The spin of five strongly repelling electrons on an eight-dot piece of the square lattice

The dots, with one orbital each, lie on a square grid:

 1   2   3
     4   5   6
         7   8

The nine nearest-neighbour bonds are 1–2–3, 4–5–6, 7–8, 2–4, 3–5, 5–7 and 6–8. The Hamiltonian is H = −t Σ hᵢⱼ + U Σ nᵢ↑nᵢ↓, where hᵢⱼ = Σσ (c†ᵢσ cⱼσ + h.c.) hops along a bond. Here t = 1, so energies are in units of t.

This finite Hubbard model holds five electrons, and E(S) is its lowest energy with total spin S. Which spin does the ground state have at large U, and from which U on can that be proved?

Each U that suffices for the proof is rounded up, as are bounds marked ≤. Ratios come from the printed numbers.

The one-electron levels are ±2.4903, ±1.5953, ±0.5034 and 0 (twice). The fully polarized state fills the lowest five, for an energy of −4.5890 at any U. Let T be the hopping, P project on states with no doubly occupied dot, and Q = 1 − P. At U = ∞ only PTP is left.

S | multiplets in P | in Q | lowest of T | lowest of PTP
1/2 | 280 | 728 | −8.6746 | −5.19231
3/2 | 224 | 280 | −7.0793 | −4.97455
5/2 | 56 | 0 | −4.5890 | −4.58903

The doublet wins at U = ∞, and since that state feels no repulsion, its energy E* ≈ −5.19231 is an upper bound at every U. For another spin, let γ be the height of PTP above E*, and κ the depth of T below E*, so that Q(H − E*)Q ≥ U − κ. With B = QTP, the Schur complement shows that this spin lies above E* once U > κ + ‖B(PTP − E*)⁻¹B†‖, and more crudely once U > κ + ‖B‖²/γ. For S = 3/2 the crude value is about 1.8870 + 12.48/0.21776. Keeping all of QHQ gives the exact U at which the spin passes E*. Each value is rounded up and verified (0.1 s in all), and covers every larger U. S = 5/2 has no states in Q, and stays above E*.

S | κ | γ | ‖B‖² | U that suffices: crude | with the resolvent | with all of QHQ
3/2 | 1.8870 | 0.21776 | 12.48 | 59.2 | 26.4 | 21.9

So the ground state is a doublet for every U ≥ 21.9. The crude test asks for 2.7 times that, and the resolvent for 1.21 times. The doublet's own energy is lower at finite U, and an upper bound found at one U holds for all smaller U. Using it in place of E* extends the proof a step at a time.

from U | E(1/2) ≤ | first other spin to reach it | proved down to U
21.9 | −5.5955 | 3/2 | 6.9
6.9 | −6.2959 | 3/2 | 2.13
2.13 | −7.4168 | none | 0

Together these prove S = 1/2 for all U ≥ 0. Uncertified values of E(S) − E*, for the spins that depend on U, are:

U | S = 1/2 | S = 3/2
1 | −2.796 | −1.459
2 | −2.281 | −1.138
5 | −1.396 | −0.586
10 | −0.817 | −0.228
20 | −0.439 | −0.019
50 | −0.182 | 0.120
100 | −0.092 | 0.168

Other electron numbers N < 8 go the same way. Near ties at U = ∞ are left undecided.

N | E* | other S | κ | γ | ‖B‖² | U with the resolvent | with all of QHQ
2 | −4.2407 (S = 0) | 1 | −0.1551 | 0.1551 | 0.00 | 0 | 0
3 | −5.1751 (S = 1/2) | 3/2 | −0.5861 | 0.5861 | 0.00 | 0 | 0
4 | −5.4166 (S = 0) | 1 | 1.6627 | 0.2297 | 12.65 | 29.2 | 24.7
4 | the same | 2 | −0.8276 | 0.8276 | 0.00 | 0 | 0
6 | −4.086 (S = 2 or 3, within 0.01) | – | – | – | – | – | –
7 | −2.490 (S = 1/2, 3/2, 5/2 or 7/2, within 0.01) | – | – | – | – | – | –